Sums of squares for the gap of a 6-state chain with a matrix-product ground state

On an infinite chain with the states |0⟩, |1⟩, |2⟩, |3⟩, |4⟩, |5⟩, Ω has amplitudes ⋯A(s₁)A(s₂)⋯, where
A(0) = [[0,0,0], [0,0,0], [1,0,0]]
A(1) = [[2,0,0], [0,1,0], [0,0,1]]
A(2) = [[0,0,1], [0,0,0], [0,0,0]]
A(3) = [[0,0,0], [2,0,0], [0,1,0]]
A(4) = [[1,0,0], [0,1,0], [0,0,2]]
A(5) = [[0,1,0], [0,0,1], [0,0,0]]
In H = Σhᵢ, each h projects 2 adjacent sites on the kernel of their density matrix in Ω. Bound the bulk gap Δ.

All bounds are rounded outwards (lower ones down, upper ones up). The percentage width comes from the printed bounds, as does the factor after “at least”, which is rounded down.

The entries of A(s₁)A(s₂) give the 2-site states that occur in Ω:
(1,1): 4|11⟩ + 2|14⟩ + |20⟩ + 2|41⟩ + |44⟩ + 2|53⟩
(1,2): 2|15⟩ + |23⟩ + |45⟩ + |51⟩ + |54⟩
(1,3): 2|12⟩ + |21⟩ + 2|24⟩ + |42⟩ + |55⟩
(2,1): 2|13⟩ + 4|31⟩ + 2|34⟩ + 2|43⟩ + |50⟩
(2,2): |11⟩ + |14⟩ + 2|35⟩ + |41⟩ + |44⟩ + |53⟩
(2,3): |15⟩ + 2|32⟩ + |45⟩ + |51⟩ + 2|54⟩
(3,1): 2|01⟩ + |04⟩ + |10⟩ + 2|33⟩ + 2|40⟩
(3,2): |05⟩ + |13⟩ + |31⟩ + |34⟩ + 2|43⟩
(3,3): |02⟩ + |11⟩ + 2|14⟩ + |35⟩ + 2|41⟩ + 4|44⟩
They span 9 of 36 dimensions. Products of length 2 span all 3×3 matrices and 3 sites have exactly 9 zero-energy states. So on any longer stretch those differ only by their end indices, and Ω is the infinite chain's only one. The range of h, split into the parts P that it does not mix, is the orthogonal complement, spanned by these vectors:
P₁: |00⟩; |03⟩; |22⟩; |25⟩; |30⟩; |52⟩
P₂: |01⟩ − |33⟩; |01⟩ − |40⟩; |04⟩ − |10⟩; |01⟩ − |04⟩ − |10⟩
P₃: |14⟩ − |41⟩; |14⟩ − |20⟩ + |41⟩ − |44⟩ − |53⟩; |02⟩ − |11⟩ + |14⟩ + |20⟩ + |41⟩ − |44⟩; 2|02⟩ − |14⟩ + |53⟩; |11⟩ + 2|20⟩ + |35⟩ − |41⟩ − 2|53⟩
P₄: |13⟩ − |34⟩; |05⟩ + |13⟩ − |43⟩; |05⟩ − |13⟩ + |31⟩ − |34⟩; |05⟩ − |13⟩ + 2|50⟩
P₅: |12⟩ − |24⟩; |21⟩ − |42⟩; |21⟩ − |55⟩; |12⟩ − |42⟩ − |55⟩
P₆: |45⟩ − |51⟩; |15⟩ − |23⟩ − |45⟩; |23⟩ + |32⟩ − |54⟩; |23⟩ − |45⟩ − |51⟩ + |54⟩

The transfer map E(X) = ΣA(s)XA(s)ᵀ is [[5,1,1], [4,2,1], [1,1,5]] on X₁₁,X₂₂,X₃₃, [[3,1], [2,3]] on X₁₂,X₂₃ (likewise transposed) and 4 on X₁₃ (likewise transposed). From (x − 1)(x − 4)³(x − 7)(x² − 6x + 7)² = 0 its top eigenvalue is λ = 7, with left eigenvector L = diag(3, 1, 2) and right R = diag(1, 1, 1). The next in modulus is 4.414, so the correlation length is 2.17.

One site has density matrix [[2,0,0,0,0,0], [0,15,0,0,11,0], [0,0,3,0,0,0], [0,0,0,6,0,0], [0,11,0,0,12,0], [0,0,0,0,0,4]]/42. A single mode Σₓe^(ikx)(Oₓ − ⟨O⟩)Ω is orthogonal to Ω, so Δ is at most its energy f/S, where f and S are the Fourier sums over all x of ⟨O₀†HOₓ⟩ and of the connected Cₓ = ⟨O₀†Oₓ⟩. The 9 best distinct bounds from the |s⟩⟨t| (all of these have ⟨O⟩ = 0), with k the best multiple of π/2 or π/3 for each O:
O | C₀, C₁, C₂ | f | k | S | Δ ≤
|1⟩⟨0| | 1/21, 2/147, 8/1029 | 0.0495 − 0.00851 cos k | 0 | 1/9 | 0.369
|1⟩⟨2| | 1/14, 1/49, 4/343 | 0.0719 − 0.0128 cos k | 0 | 1/6 | 0.355
|1⟩⟨3| | 1/7, 5/147, 8/343 | 0.1536 − 0.02498 cos k | 0 | 50/147 | 0.379
|3⟩⟨0| | 1/21, 0, 2/1029 | 0.03285 − (3/196) cos k | 0 | 3/49 | 0.287
|4⟩⟨0| | 1/21, 2/147, 8/1029 | 0.0452 − 0.0136 cos k | 0 | 1/9 | 0.285
|4⟩⟨2| | 1/14, 1/49, 4/343 | 0.0660 − 0.0203 cos k | 0 | 1/6 | 0.275
|4⟩⟨3| | 1/7, 4/147, 1/49 | 0.154 − 0.0398 cos k | 0 | 46/147 | 0.365
|4⟩⟨5| | 2/21, 5/294, 23/2058 | 0.0979 − 0.0249 cos k | 0 | 4/21 | 0.384
|5⟩⟨2| | 1/14, 0, 1/343 | 0.06853 − (81/2548) cos k | 0 | 9/98 | 0.401
Optimizing a plane wave of one tensor B that replaces the A's on 1, 2 sites (45, 270 parameters, 0.2 s) gives Δ ≤ 0.0660, 0.0633 at k = 0.

Lower bounds. Let εₘ be the least nonzero level of m consecutive terms with open ends. Terms more than 1 apart commute, so their products are ≥ 0, and ‖h‖ ≤ 1. Squaring the block and adding its translates, as Knabe did, then gives Δ ≥ (mεₘ − 1)/(m − 1), which no length below makes positive. More flexibly, a semidefinite program makes Σᵢⱼhᵢhⱼ/(m − |i − j|) − γΣhᵢ/m + Y⊗1 − 1⊗Y ≥ 0 on the block, where Y acts on the excited states of m − 1 terms, within each class of strings that they connect. Over all translates Y cancels and only distant products are missing, so H² ≥ γH and Δ ≥ γ.
m | largest matrix | εₘ ≥ | unknowns in Y | γ | seconds
2 | 38 | 0.2254 | 61 | fails (≈ −0.19) | 0.1
3 | 196 | 0.1446 | 2678 | 0.0242 | 9.6

What mattered at m = 3. Each version of that inequality is limited by a worst block state (uncertified), whose products at distance 0, 1, … add up to about the best γ, in units of its energy. With Y = 0 it has 27, 51, 22% of its energy on successive terms, whereas Y forces equal shares.
version | % of its energy in the leading parts of h | products by distance | γ
Y = 0 | P₆: 38, P₄: 34, P₃: 13, P₁: 6, the rest: 9 | 1.000, −1.289, 0.027 | none
no products beyond distance 1 | P₄: 28, P₆: 27, P₃: 17, P₂: 12, the rest: 16 | 1.000, −1.096 | none
full | P₆: 36, P₄: 28, P₃: 15, P₅: 9, the rest: 12 | 1.0000, −1.0131, 0.0373 | 0.0242
The best trial state puts 11, 1, 10, 10, 16, 52% of its energy in P₁, P₂, P₃, P₄, P₅, P₆.

So 0.0242 ≤ Δ ≤ 0.0633, a width of 62% of the upper bound. The level ε₃ exceeds Δ by a factor of at least 2.2. A ring of 5 sites has gap 0.0630 (uncertified).